Does a stack of three dielectric layers reflect at every angle up to 90°?

An infinite stack of period 1 has thicknesses d = 0.6, 0.3 and 0.1 and permittivities ε = 10, 4 and 8. Let ν be the period over the vacuum wavelength, and λ = (2πν)². Light that has angle θ in vacuum obeys −(p u′)′ = λ w u, with p = 1 and w = ε − sin²θ for TE waves, or p = 1/ε and w = 1 − sin²θ/ε for TM waves. The first gap runs from ν₁ to ν₂. Is any frequency in it for both polarizations and all θ ≤ 90°?

Bounds are rounded outwards (lower ones down, upper ones up). Percentages come from the printed numbers.

As θ grows w falls, so by min–max every edge rises, and only ν₂ at 0° and ν₁ at 90° matter. At 0° the two polarizations have the same bands, so start there with TE. The edges are the two lowest antiperiodic eigenvalues λⱼ = 1/xⱼ, and by Hadamard's theorem the period's transfer matrix has (2 + tr T)/4 = Π(1 − λxⱼ). A layer with r = d/p, m = wd and φ² = λrm multiplies (u, pu′) by [[cos φ, r sin φ/φ], [−λm sin φ/φ, cos φ]]. The running product T is a power series with exact rational coefficients, shown here cut short and rounded:

through layer | r | m | T₁₁ | T₁₂ | T₂₁ | T₂₂
1 | 0.6 | 6 | 1 − 1.8λ + 0.54λ² | 0.6 − 0.36λ | −6λ + 3.6λ² | 1 − 1.8λ + 0.54λ²
2 | 0.3 | 1.2 | 1 − 3.78λ + 2.0574λ² | 0.9 − 1.026λ | −7.2λ + 6.912λ² | 1 − 2.7λ + 1.3446λ²
3 | 0.1 | 0.8 | 1 − 4.54λ + 2.9097λ² | 1 − 1.3333λ | −8λ + 10.235λ² | 1 − 3.46λ + 2.2833λ²

The full, unrounded product has
(2 + tr T)/4 ≈ 1 − 2 λ + 1.298233 λ² − 0.3349996 λ³ + 0.04623997 λ⁴ − 0.003970173 λ⁵ + …

The xⱼ are the Green's operator's eigenvalues, all positive, and Newton's identities give its traces sₙ = Σ xⱼⁿ:
s₁ = Σr Σm/4 = 1×8/4 = 2
s₂ ≈ 2 s₁ − 1.298233 × 2 ≈ 1.403534
s₃ ≈ 2 s₂ − 1.298233 s₁ + 0.3349996 × 3 ≈ 1.215601
s₄ ≈ 2 s₃ − 1.298233 s₂ + 0.3349996 s₁ − 0.04623997 × 4 ≈ 1.094127
s₅ ≈ 2 s₄ − 1.298233 s₃ + 0.3349996 s₂ − 0.04623997 s₁ + 0.003970173 × 5 ≈ 1.007675

Since x₁ ≤ s₁, ν₁ ≥ 0.112 (Lyapunov, Krein). The ratio sₙ/sₙ₋₁ bounds x₁ from below, being a weighted mean of the xⱼ. Likewise the roots of (s₃ − xs₂)(s₅ − xs₄) = (s₄ − xs₃)² are Ritz values, and bound x₁ and x₂ from below. From these s₂ to s₅, x² − 1.45421x + 0.479943 ≈ 0, so x₁ ≥ 0.94787 and x₂ ≥ 0.506. Each leaves less of s₅ for the other: x₁⁵ + x₂⁵ ≤ s₅, with x₂ ≤ x₁, gives x₁ ≤ 0.99485 and x₂ ≤ 0.754. The exact traces confirm all four. Without rounding, in terms of ν = 1/(2π√x), and ending at other traces, against a true gap of about 0.034981 (uncertified, from the roots of 2 + tr T):

last trace | ν₁ | ν₂ | share of the gap proved
1 | ≥ 0.112 | ≥ 0.159 | none
2 | [0.146, 0.190] | ≥ 0.173 | none
3 | [0.154, 0.172] | ≥ 0.174 | 5.72%
4 | [0.1573, 0.1672] | [0.177, 0.428] | 28.0%
5 | [0.1595, 0.1635] | [0.183, 0.224] | 55.7%
6 | [0.16090, 0.16147] | [0.1924, 0.1995] | 88.4%
7 | [0.161112, 0.161165] | [0.19554, 0.19654] | 98.3%
8 | [0.1611319, 0.1611368] | [0.19603, 0.19618] | 99.7%
9 | [0.1611337, 0.1611343] | [0.196104, 0.196123] | 99.97%

For TM at 90°:

through layer | r | m | T₁₁ | T₁₂ | T₂₁ | T₂₂
1 | 6 | 0.54 | 1 − 1.62λ + 0.4374λ² | 6 − 3.24λ | −0.54λ + 0.2916λ² | 1 − 1.62λ + 0.4374λ²
2 | 1.2 | 0.225 | 1 − 2.403λ + 1.0382λ² | 7.2 − 6.048λ | −0.765λ + 0.739125λ² | 1 − 3.105λ + 1.4489λ²
3 | 0.8 | 0.0875 | 1 − 3.05λ + 1.7210λ² | 8 − 8.7933λ | −0.8525λ + 0.97718λ² | 1 − 3.77λ + 2.0943λ²

The full, unrounded product has
(2 + tr T)/4 ≈ 1 − 1.705 λ + 0.9538208 λ² − 0.2125798 λ³ + 0.02535370 λ⁴ − 0.001881022 λ⁵ + …

s₁ = Σr Σm/4 = 8×0.8525/4 = 1.705
s₂ ≈ 1.705 s₁ − 0.9538208 × 2 ≈ 0.9993834
s₃ ≈ 1.705 s₂ − 0.9538208 s₁ + 0.2125798 × 3 ≈ 0.7154236
s₄ ≈ 1.705 s₃ − 0.9538208 s₂ + 0.2125798 s₁ − 0.02535370 × 4 ≈ 0.5275983
s₅ ≈ 1.705 s₄ − 0.9538208 s₃ + 0.2125798 s₂ − 0.02535370 s₁ + 0.001881022 × 5 ≈ 0.3957950

From these s₂ to s₅, x² − 1.17178x + 0.310912 ≈ 0, so x₁ ≥ 0.76576 and x₂ ≥ 0.406. Then x₁ ≤ 0.82612 and x₂ ≤ 0.668. The exact traces confirm all four. Without rounding, in terms of ν = 1/(2π√x), and ending at other traces, against a true gap of about 0.028936:

last trace | ν₁ | ν₂ | share of the gap proved
1 | ≥ 0.121 | ≥ 0.172 | none
2 | [0.159, 0.208] | ≥ 0.189 | none
3 | [0.168, 0.189] | ≥ 0.189 | none
4 | [0.172, 0.185] | [0.191, 0.519] | 20.7%
5 | [0.1751, 0.1819] | [0.194, 0.250] | 41.8%
6 | [0.1775, 0.1789] | [0.2026, 0.2120] | 81.9%
7 | [0.17808, 0.17823] | [0.2063, 0.2077] | 97.0%
8 | [0.178142, 0.178156] | [0.20698, 0.20716] | 99.6%
9 | [0.1781472, 0.1781486] | [0.207071, 0.207094] | 99.95%

So ν₁ at 90° lies in [0.1781472, 0.1781486] for TM, and nine traces likewise put it in [0.17020, 0.17021] for TE, against [0.196104, 0.196123] for ν₂ at 0°. Hence 0.1781486 < ν < 0.196104 is in the gap throughout, which is 51% of the gap proved at 0°.